Exactly solvable pieces for the mixed-spin (5/2, 1/2) Heisenberg model on a partly diamond-decorated Cairo pentagonal lattice, J = (1/3, 1, 3/4)

Spins 5/2 (A sites) and 1/2 (B and C sites) sit on the infinite Cairo pentagonal lattice with each bond of one kind replaced by a bonded pair of sites, each joined to both its ends. Its 2D cell has ten sites (A1, A2, B1 to B4, C1 to C4), and B3(0,−1) is B3 shifted by (0,−1) cells. Each cell's 18 bonds form three symmetry classes:
class 1, J₁ = 1/3: A1–B1, A1–B2, A1–B3(0,−1), A1–B4(−1,0), A2–B1, A2–B2(1,0), A2–B3, A2–B4(0,1) (original bonds, making a connected net)
class 2, J₂ = 1: B1–C1, B1–C2, B2–C3, B2–C4, B3–C3, B3–C4, B4–C1, B4–C2 (making squares)
class 3, J₃ = 3/4: C1–C2, C3–C4 (making dimers)
H = Σ J Sᵢ·Sⱼ counts each bond once, with ħ = 1. Bound the ground-state energy per site, e.

Decimal bounds are rounded outwards (lower ones down, upper ones up). Gaps and percentages come from the printed numbers.

Let cₖ be the mean of ⟨S·S⟩ over class k. The classes have 4/5, 4/5 and 1/5 bonds per site, so e = (4/15)c₁ + (4/5)c₂ + (3/20)c₃. An operator inequality on a small piece, averaged over its symmetry copies, constrains c₁, c₂ and c₃ in any state. Minimizing e under such constraints gives a lower bound. A piece's sites are numbered as listed, and a sum of spins shares its letter with its quantum number.

Single bonds allow −7/4 ≤ c₁ ≤ 5/4 for spins 1/2 and 5/2 and −3/4 ≤ c₂, c₃ ≤ 1/4 for spins 1/2 and 1/2, so e ≥ −283/240, with the optimum c = (−7/4, −3/4, −3/4).

Stars.
(a) On the three-arm star {B1, C1, C2, A1}, K = S₂+S₃+S₄ and T = S₁+K give S₁·K = (1/2)T(T+1) − (1/2)K(K+1) − 3/8, with minimum −9/4 at (K, T) = (7/2, 3) (next −7/4 at (5/2, 2), then −5/4 at (3/2, 1)). Its bonds 1–4 (class 1) and 1–2, 1–3 (class 2) give c₁ + 2c₂ ≥ −9/4, which the last optimum's −13/4 violates.
(b) On the three-arm star {C1, B1, B4, C2}, K = S₂+S₃+S₄ and T = S₁+K give S₁·K = (1/2)T(T+1) − (1/2)K(K+1) − 3/8, with minimum −5/4 at (K, T) = (3/2, 1) (next −3/4 at (1/2, 0), then 1/4 at (1/2, 1)). Its bonds 1–2, 1–3 (class 2) and 1–4 (class 3) give 2c₂ + c₃ ≥ −5/4, which the last optimum's −9/4 violates.
(c) On the four-arm star {B1, C1, C2, A1, A2}, K = S₂+S₃+S₄+S₅ and T = S₁+K give S₁·K = (1/2)T(T+1) − (1/2)K(K+1) − 3/8, with minimum −7/2 at (K, T) = (6, 11/2) (next −3 at (5, 9/2), then −5/2 at (4, 7/2)). Its bonds 1–4, 1–5 (class 1) and 1–2, 1–3 (class 2) give 2c₁ + 2c₂ ≥ −7/2, which the last optimum's −5 violates.
By (a), (b) and (c), e = (7/30)(c₁ + 2c₂) + (3/20)(2c₂ + c₃) + (1/60)(2c₁ + 2c₂) ≥ −21/40 − 3/16 − 7/120 = −37/48, now at c = (−5/4, −1/2, −1/4).

Simplices.
(d) On the triangle {B4, C1, C2}, T = S₁+S₂+S₃ gives S₁·S₂ + S₁·S₃ + S₂·S₃ = (1/2)T(T+1) − 9/8, with minimum −3/4 at T = 1/2 (next 3/4 at 3/2). Its bonds 1–2, 1–3 (class 2) and 2–3 (class 3) give 2c₂ + c₃ ≥ −3/4, which the last optimum's −5/4 violates.
By (a), (c) and (d), e = (7/30)(c₁ + 2c₂) + (1/60)(2c₁ + 2c₂) + (3/20)(2c₂ + c₃) ≥ −21/40 − 7/120 − 9/80 = −167/240, now at c = (−5/4, −1/2, 1/4).

Complete multipartite pieces.
(e) On the square {B1, B4, C1, C2} (opposite corners first), K = S₁+S₂, L = S₃+S₄ and T = K+L give K·L = (1/2)T(T+1) − (1/2)L(L+1) − (1/2)K(K+1), with minimum −2 at (K, L, T) = (1, 1, 0) (next −1 at (1, 1, 1)). Its four bonds of class 2 give 4c₂ ≥ −2, which the last optimum's −2 just meets.
They gain nothing, as c = (−5/4, −1/2, 1/4) still satisfies the one inequality kept for these pieces.

Pieces with weighted inner bonds gain nothing, as c = (−5/4, −1/2, 1/4) still satisfies all 11 inequalities kept for these pieces, which aren't listed here.

Trial states give upper bounds.
Put B1, B2, B3 and B4 down and A1, A2, C1, C2, C3 and C4 up in every cell. Then 8 of 8, 8 of 8 and 0 of 2 bonds are antiparallel, so c = (−5/4, −1/4, 1/4) and e ≤ −119/240 < −0.4958.
On each antiparallel bond, with i up and j down, now apply exp(−2iθ SˣᵢSʸⱼ), and write s = sin θ, u = cos θ. These gates commute, and a partner of spin S shortens a site's mean spin by u^(2S). Summing 2S over a site's partners gives m = 4 (A1, A2), 12 (B1, B2, B3, B4) and 2 (C1, C2, C3, C4). With g = uᵐ⁻¹, a gated bond's ⟨S·S⟩ is multiplied by gᵢgⱼ + s(gᵢ + gⱼ), and any other's by u^(2S) for each partner that its ends don't share:
  c₁ = −(5/4)u¹⁴ − (5/4)su³ − (5/4)su¹¹
  c₂ = −(1/4)u¹² − (1/4)su − (1/4)su¹¹
  c₃ = 1/4
At s = 0.14, c ≈ (−1.4151, −0.2880, 0.25) and e ≤ −0.5702.

Each row keeps the pieces above it, except in the last column. Gaps run from the exact fractions above to the −0.5702 of the gated state, relative to its magnitude.
pieces added | inequalities kept for these pieces (the strongest for each left side) | e ≥ | gap | e ≥ from these and single bonds
single bonds | 6 | −1.1792 | 107% | −1.1792
stars | 7 | −0.7709 | 35% | −0.7709
simplices | 1 | −0.6959 | 22% | −0.8292
complete multipartite pieces | 1 | −0.6959 | 22% | −0.9792
pieces with weighted inner bonds | 11 | −0.6959 | 22% | −0.6959
The last column also rests on:
  4c₂ + 2c₃ ≥ −3/2, from weights 2 (3–4) and 1 (1–3, 1–4, 2–3, 2–4) on the braced square {B1, B4, C1, C2}
  2c₁ + 4c₂ + c₃ ≥ −17/4, from weights 2 (1–2, 1–3, 1–4) and 1 (3–4) on the tailed triangle {B1, A1, C1, C2}
  for simplices, e = (4/15)c₁ + (1/4)(−c₃) + (2/5)(2c₂ + c₃) ≥ −7/15 − 1/16 − 3/10 = −199/240
  for complete multipartite pieces, e = (4/15)c₁ + (3/20)c₃ + (1/5)(4c₂) ≥ −7/15 − 9/80 − 2/5 = −47/48
  for pieces with weighted inner bonds, e = (7/60)(−c₃) + (1/15)(4c₂ + 2c₃) + (2/15)(2c₁ + 4c₂ + c₃) ≥ −7/240 − 1/10 − 17/30 = −167/240
Of the inequalities kept in all rows together, 13 aren't printed above, as no bound in the table needs them.

So −0.6959 ≤ e ≤ −0.5702. The gated state leaves slack 0.2589 in (a), 0.0938 in (c) and 0.4240 in (d). Multiplied by 7/30, 1/60 and 3/20, that is 48%, 1% and 51% of the gap of 0.1257. With e ≤ −0.5702, single bonds and the lettered inequalities force c₁ ≤ −0.778; −0.500 ≤ c₂ ≤ 0.012.

Varying J₁ alone also uses:
  2c₁ ≥ −3, from equal weights on the two-arm star {B1, A1, A2}
  4c₁ + 4c₂ + c₃ ≥ −27/4, from weights 2 (1–2, 1–3, 1–4, 1–5) and 1 (4–5) on the 5-site piece {B1, A1, A2, C1, C2}
The bound is then a broken line:
J₁ | optimal c | e ≥
0 to 1 | (−5/4, −1/2, 1/4) | −29/80 − J₁
1 to 2 | (−3/2, −1/4, 1/4) | −13/80 − (6/5)J₁